The transverse-field Ising model on a 12-site fragment of the face-centred cubic lattice, at Γ = 1.5

With Pauli matrices on 12 sites, H = C − Γ Σ Xᵢ and C = Σ J ZᵢZⱼ over 25 bonds:
J = 1 on 1–4, 1–10, 2–5, 2–11, 3–7, 3–12, 4–10, 6–11, 7–12
J = −1 on 1–5, 1–8, 2–6, 2–8, 2–9, 3–6, 3–9, 5–8, 5–10, 5–11, 6–9, 6–12, 8–10, 8–11, 9–11, 9–12
Bound the lowest energy E₀.

Bounds are rounded outwards (lower ones down, upper ones up), and the values g(b) are rounded down before they are summed. Errors come from the printed bounds.

C is least, −17, in 2 configurations, such as {1,5,7,8,10,11} down, which frustrates 1–10, 2–8, 3–12, 9–11. So −17 − 12×1.5 = −35 ≤ E₀ ≤ −18, the energy with every X = 1. Give each site half of its bonds' energy, of size at most ½Σ|J|. Xᵢ anticommutes with that, so E₀ ≥ −2×√(1.5² + 1²) − 4×√(1.5² + 2²) − 6×√(1.5² + 2.5²) ≥ −31.099. That ignores frustration. Sharing out only 0.65C, and bounding the rest by C's minimum, E₀ ≥ −0.35×17 − 2×√(1.5² + 0.65²) − 4×√(1.5² + 1.3²) − 6×√(1.5² + 1.625²) ≥ −30.429.

No off-diagonal element is positive, so E₀ ≥ min Hψ/ψ over configurations, for any ψ > 0 (Barta). Take ψ = r^(C/2) with r = 0.756. If flipping site i raises C by 2bᵢ, then Hψ/ψ = Σ g(bᵢ) with g(b) = −b/2 − 1.5×0.756ᵇ, which is at least −2.871 at b = 5, −2.49 at 4, −2.149 at 3, −1.858 at 2, −1.634 at 1, −1.5 at 0, −1.485 at −1, −1.625 at −2, −1.972 at −3, −2.593 at −4, −3.575 at −5. The worst configuration at each value of C:
C | configurations | down spins of the worst | Hψ/ψ
−17 | 2 | {1,5,7,8,10,11} | 2g(5) + 4g(3) + 6g(2) ≥ −25.486
−15 | 2 | {4,7} | 2g(5) + 2g(3) + 6g(2) + 2g(1) ≥ −24.456
−13 | 24 | {1,5,8,10,11} | 2g(5) + 4g(3) + 3g(2) + 2g(0) + g(−2) ≥ −24.537
−11 | 48 | {1,5,7,10,11} | 2g(5) + 2g(3) + 4g(2) + g(1) + 2g(0) + g(−3) ≥ −24.078
−9 | 120 | {1,4,5,8,10,11} | 2g(5) + 4g(3) + 4g(0) + 2g(−2) ≥ −23.588
−7 | 272 | {1,4,5,7,10,11} | 2g(5) + 2g(3) + 3g(2) + g(1) + 3g(−2) + g(−3) ≥ −24.095
−5 | 400 | {2,4,6,9} | g(5) + 3g(3) + 3g(2) + g(1) + g(−1) + g(−2) + 2g(−4) ≥ −24.822
−3 | 568 | {1,5,6,8,10,11} | g(5) + g(3) + 3g(2) + 3g(1) + 3g(−2) + g(−5) ≥ −23.946
−1 | 660 | {1,4,7,10,11} | g(5) + 2g(3) + 3g(2) + 2g(−1) + g(−2) + g(−3) + 2g(−4) ≥ −24.496
1 | 604 | {5,7,8} | g(5) + g(3) + 3g(2) + g(1) + g(−1) + g(−2) + 2g(−3) + 2g(−4) ≥ −24.468
3 | 536 | {1,5,8,9,10} | g(3) + 3g(2) + 2g(1) + g(−1) + 3g(−2) + 2g(−5) ≥ −24.501
5 | 384 | {4,7,8,9} | 2g(2) + 2g(1) + 4g(0) + 2g(−3) + 2g(−5) ≥ −24.078
7 | 232 | {1,2,4,6,9,10} | 2g(3) + 2g(1) + 2g(−1) + 2g(−2) + 4g(−4) ≥ −24.158
9 | 144 | {4,8,9} | g(2) + 2g(1) + 2g(0) + 3g(−2) + 2g(−3) + 2g(−5) ≥ −24.095
11 | 64 | {4,6,8,9} | g(2) + g(1) + 2g(0) + 2g(−1) + g(−2) + g(−3) + 2g(−4) + 2g(−5) ≥ −25.395
13 | 24 | {8,9} | 2g(1) + 6g(−2) + 2g(−3) + 2g(−5) ≥ −24.112
15 | 10 | {5,8,9} | g(1) + 2g(−1) + 4g(−2) + g(−3) + 2g(−4) + 2g(−5) ≥ −25.412
17 | 2 | {5,6,8,9} | 2g(−1) + 2g(−2) + 4g(−3) + 4g(−4) ≥ −24.48
So Barta's bound is E₀ ≥ −25.486.

The eigenvector certifies −22.66698 ≤ E₀ ≤ −22.66697. It has mean X ≈ 0.67, and weight ≈ 0.19 on the 2 minima of C. Optimized Barta and Rayleigh bounds, with sizes counted after symmetry, and errors from that upper end relative to the 4.66697 that it gains below −18:
  log ψ ∝ C (1 parameter): −25.467 (60%) and −22.219 (9.6%)
  a weight per bond (10 parameters): −23.730 (23%) and −22.444 (4.8%)
  + ZᵢZⱼ at distance 2 (17 parameters, 0.1 s): −23.255 (13%) and −22.607 (1.3%)
  + all ZᵢZⱼ (26 parameters, 0.1 s): −23.140 (10%) and −22.630 (0.79%)
  + any function of each bᵢ (36 parameters, 0.4 s): −22.853 (4.0%) and −22.655 (0.26%)
Minimizing ⟨H⟩ subject only to ⟨O†O⟩ ≥ 0 needs no enumeration. It gives −23.304 (14%; 83 moments) with O spanned by 1 and single Paulis, −23.304 (14%; 220 moments) with bond ZZ too and −22.706 (0.84%; 1517 moments, 3 s) with all bond strings.

The two simple lower bounds at other fields, each retuned, with wC shared out among the sites and the rest bounded by C's minimum:
Γ | w | anticommutation ≥ | r | Barta ≥ | E₀ ≤
0.25 | 0.1 | −19.25 | 0.51 | −17.55 | −17.14
1 | 0.45 | −25.96 | 0.692 | −21.52 | −19.42
3 | 1 | −44.18 | 0.8541 | −40.34 | −38.09
10 | 1 | −122.74 | 0.9515 | −121.38 | −120.61